The magnetization curve of a spin-½ Heisenberg strip with three sites, one square and one pendant spin per cell

Each cell n ∈ ℤ has spins aₙ, bₙ and cₙ of length ½ (ħ = 1), and

H = H₀ − h Sᶻ_total, with H₀ = Σₙ [aₙ·bₙ − aₙ·cₙ − cₙ·aₙ₊₂ − aₙ·aₙ₊₁].

Bound M, the ground state's Sᶻ per cell, for h ≥ 0.

Bounds on energies, M and h are rounded outwards (lower ones down, upper ones up). Widths come from the printed bounds.

Let e(h) be the ground-state energy per cell. At h = 0.5, the translates of

K = 0.5 a₂·b₂ + 0.5 a₃·b₃ − a₂·c₂ − c₁·a₃ − a₂·a₃ − 0.25 aᶻ₂ − 0.25 aᶻ₃ − 0.25 bᶻ₂ − 0.25 bᶻ₃ − 0.25 cᶻ₁ − 0.25 cᶻ₂

add up to H. The lowest sectors of K begin at −1.224 for total Sᶻ = 0 (20 states), −1.4744 for 1 (15), −1.411 for 2 (6) and −1.25 for 3 (1). So e(0.5) ≥ −1.475.

Below, L ≤ e comes in the same way from clusters of up to ten spins, with the best added operator that cancels between translates. These are separate certificates, which are not printed, and L(0.5) = −1.4272 improves on the bound from K. A matrix-product state with ⟨H₀⟩ ≤ ε and magnetization m (both rounded safely) gives e ≤ U = ε − hm, rounded up. Reversing all spins shows that M ≥ 0 for h > 0. A ground state at h is a trial state at h′, so (h′ − h)M ≤ U(h) − L(h′), and the best h′ on each side gives the last column. A cluster certificate proves M = 1.5 for h > 0.823.

h | ε | m | U | L | proved M
0 | −1.1679 | 0.5 | −1.1679 | −1.184 | within ±0.52
0.1 | −1.1679 | 0.5 | −1.2179 | −1.231 | 0.33 to 0.53
0.2 | −1.1679 | 0.5 | −1.2679 | −1.279 | 0.41 to 0.54
0.3 | −1.1679 | 0.5 | −1.3179 | −1.329 | 0.44 to 0.55
0.4 | −1.1679 | 0.5 | −1.3679 | −1.3777 | 0.45 to 0.60
0.5 | −1.1349 | 0.567 | −1.4184 | −1.4272 | 0.46 to 0.81
0.6 | −1.0017 | 0.8098 | −1.4875 | −1.499 | 0.60 to 1.03
0.7 | −0.837 | 1.0626 | −1.5808 | −1.58951 | 0.81 to 1.26
0.8 | −0.6049 | 1.371 | −1.7017 | −1.7063 | 1.12 to 1.49
0.9 | −0.5 | 1.5 | −1.85 | −1.85 | 1.5

The trial states stay at m ≈ 1/2 (1/3 of saturation) from h = 0 to 0.4, but with U − L up to 0.0161 there, M is held only loosely. The trial state at h = 0 has, averaged over n, ⟨aᶻₙ⟩ = 0.368, ⟨bᶻₙ⟩ = −0.330, ⟨cᶻₙ⟩ = 0.461, ⟨aₙ·bₙ⟩ = −0.529, ⟨aₙ·cₙ⟩ = 0.223, ⟨cₙ·aₙ₊₂⟩ = 0.223 and ⟨aₙ·aₙ₊₁⟩ = 0.192.

At h = 0.2, the rows 0 and 0.5 give (−1.184 + 1.2679)/0.2 ≤ M ≤ (−1.2679 + 1.4272)/0.3. That interval depends on the cluster (a run of sites in the order a₁, b₁, c₁, a₂, …) as follows.

best of up to three clusters of each length, by the sum of both L | L(0) | L(0.5) | M(0.2) | width, as a part of saturation | time
c₁…a₃ | −1.249 | −1.501 | 0.09 to 0.78 | 46% | 0.1 s
c₁…b₃ | −1.225 | −1.475 | 0.21 to 0.70 | 33% | 0.1 s
b₁…b₃ | −1.224 | −1.44 | 0.21 to 0.58 | 25% | 0.3 s
b₁…c₃ | −1.198 | −1.439 | 0.34 to 0.58 | 16% | 0.6 s
c₁…b₄ | −1.188 | −1.438 | 0.39 to 0.57 | 12% | 2 s
first table (up to 10 spins) | −1.184 | −1.4272 | 0.41 to 0.54 | 8.7% | 12 s

The rounded table can't prove an exactly flat plateau, but it limits how wide one can be. A state of magnetization M has ⟨H₀⟩ ≥ L + hM for every row of the first table. To be a ground state it must lie at or below every trial energy, which is possible only between the fields listed here for chosen values of M.

M | ⟨H₀⟩ ≥ | lowest h | highest h
0 | −1.184 | 0 | (−1.1679 + 1.184)/0.5 ≤ 0.04
1/2 | −1.1772 | 0 | (−1.0017 + 1.1772)/(0.8098 − 0.5) ≤ 0.57
1 | −0.88951 | (−0.88951 + 1.0017)/(1 − 0.8098) ≥ 0.58 | (−0.6049 + 0.88951)/(1.371 − 1) ≤ 0.77